Anticommutation bounds for the Ising–Dzyaloshinskii–Moriya model on a 12-site fragment of the honeycomb lattice

With Pauli matrices X, Y, Z on 12 sites, H is the sum of
−2ZᵢZⱼ + XᵢYⱼ − YᵢXⱼ on i–j = 1–2, 1–3, 2–4, 3–5, 4–6, 5–6, 5–7, 6–8, 7–9, 8–10, 9–10, 9–11, 10–12
Bound its lowest eigenvalue E₀.

Bounds, including those on the stars' eigenvalues, are rounded outwards (lower ones down, upper ones up). Percentages come from the printed bounds.

The 39 terms alone give E₀ ≥ −13×2 − 26×1 = −52. If strings P anticommute in pairs, (Σ cP)² = Σ c². Split H into such groups, and add up their minima:
  −2Z₁Z₂ + X₂Y₄ ≥ −√5
  X₁Y₂ − Y₁X₃ ≥ −√2
  −Y₁X₂ − 2Z₂Z₄ ≥ −√5
  −2Z₁Z₃ − Y₃X₅ ≥ −√5
  X₁Y₃ ≥ −1
  −Y₂X₄ − 2Z₄Z₆ ≥ −√5
  −2Z₃Z₅ − Y₅X₇ ≥ −√5
  X₃Y₅ + X₅Y₆ − 2Z₅Z₇ ≥ −√6
  X₄Y₆ − Y₅X₆ − 2Z₆Z₈ ≥ −√6
  −Y₄X₆ − 2Z₅Z₆ − Y₆X₈ ≥ −√6
  X₅Y₇ − 2Z₇Z₉ ≥ −√5
  X₆Y₈ + X₈Y₁₀ ≥ −√2
  X₇Y₉ − 2Z₉Z₁₀ + X₉Y₁₁ ≥ −√6
  −Y₇X₉ − Y₉X₁₀ − 2Z₉Z₁₁ ≥ −√6
  −2Z₈Z₁₀ + X₁₀Y₁₂ ≥ −√5
  −Y₈X₁₀ + X₉Y₁₀ − 2Z₁₀Z₁₂ ≥ −√6
  −Y₉X₁₁ ≥ −1
  −Y₁₀X₁₂ ≥ −1
So E₀ ≥ −7×√5 − 2×√2 − 3×1 − 6×√6 ≥ −36.178.

Halving some terms between two groups does better:
  −Z₁Z₂ − Y₁X₃ ≥ −√2
  −Z₁Z₂ + X₂Y₄ ≥ −√2
  X₁Y₂ − 2Z₂Z₄ ≥ −√5
  −Y₁X₂ − 2Z₁Z₃ ≥ −√5
  X₁Y₃ − Z₃Z₅ ≥ −√2
  −Y₂X₄ − Z₄Z₆ ≥ −√2
  −Z₃Z₅ + 0.5X₅Y₆ − Y₅X₇ ≥ −1.5
  X₃Y₅ − Z₅Z₆ + X₅Y₇ ≥ −√3
  −Y₃X₅ − 0.5Y₅X₆ − 2Z₅Z₇ ≥ −√5.25
  −Z₄Z₆ + 0.5X₅Y₆ + X₆Y₈ ≥ −1.5
  X₄Y₆ − 0.5Y₅X₆ − 2Z₆Z₈ ≥ −√5.25
  −Y₄X₆ − Z₅Z₆ − Y₆X₈ ≥ −√3
  −2Z₇Z₉ − 0.5Y₉X₁₀ + X₉Y₁₁ ≥ −√5.25
  X₇Y₉ + 0.5X₉Y₁₀ − 2Z₉Z₁₁ ≥ −√5.25
  −Y₇X₉ − Z₉Z₁₀ − Y₉X₁₁ ≥ −√3
  −2Z₈Z₁₀ + 0.5X₉Y₁₀ + X₁₀Y₁₂ ≥ −√5.25
  X₈Y₁₀ − 0.5Y₉X₁₀ − 2Z₁₀Z₁₂ ≥ −√5.25
  −Y₈X₁₀ − Z₉Z₁₀ − Y₁₀X₁₂ ≥ −√3
So E₀ ≥ −4×√2 − 2×√5 − 2×1.5 − 4×√3 − 6×√5.25 ≥ −33.805.

Or split H into stars, each with half of each of one site's bonds. Their lowest eigenvalues are at least −2.001 for {1,2,3,4,7,8}, −3.001 for {5,6,9,10} and −1.001 for {11,12}, so E₀ ≥ −26.012.

From above, take a stabilizer state with Z₁Z₂ = Z₁Z₃ = Z₂Z₄ = Z₃Z₅ = Z₄Z₆ = Z₅Z₇ = Z₆Z₈ = Z₇Z₉ = Z₈Z₁₀ = Z₉Z₁₁ = Z₁₀Z₁₂ = +1. Then Z₅Z₆ = Z₁Z₂·Z₁Z₃·Z₂Z₄·Z₃Z₅·Z₄Z₆ = +1 and Z₉Z₁₀ = Z₁Z₂·Z₁Z₃·Z₂Z₄·Z₃Z₅·Z₄Z₆·Z₅Z₇·Z₆Z₈·Z₇Z₉·Z₈Z₁₀ = +1. The other 26 terms average 0, as each anticommutes with one of these (X₁Y₂ with Z₁Z₃, Y₁X₂ with Z₁Z₃, X₁Y₃ with Z₁Z₂, Y₁X₃ with Z₁Z₂, X₂Y₄ with Z₁Z₂, Y₂X₄ with Z₁Z₂, X₃Y₅ with Z₁Z₃, Y₃X₅ with Z₁Z₃, …). So E₀ ≤ −13×2 = −26.

A Lanczos vector on 4096 states certifies E₀ ≤ −25.99999. Relative to that upper bound, the groups are 30% off, the stars 0.046% and the stabilizer state <0.001%. A moment bound minimizes ⟨H⟩ requiring only ⟨O†O⟩ ≥ 0, for O in the span of 1 and:
  the 36 single Paulis (198 moments after symmetry): no gain over −52
  the 39 terms, knowing only which anticommute (Lovász): E₀ ≥ −33.651, 29% off
  the terms, with their true products (633 moments, 0.2 s): E₀ ≥ −26.0001, <0.001% off
  + all strings on a site or bond (1458 moments, 0.9 s): E₀ ≥ −26.0001, <0.001% off

Uncertified means of each type of term:
term | Lovász | last relaxation | a ground state
ZZ | 0.781 | 1.000 | 1.000
XY | −0.513 | 0.000 | 0.000
YX | 0.513 | 0.000 | 0.000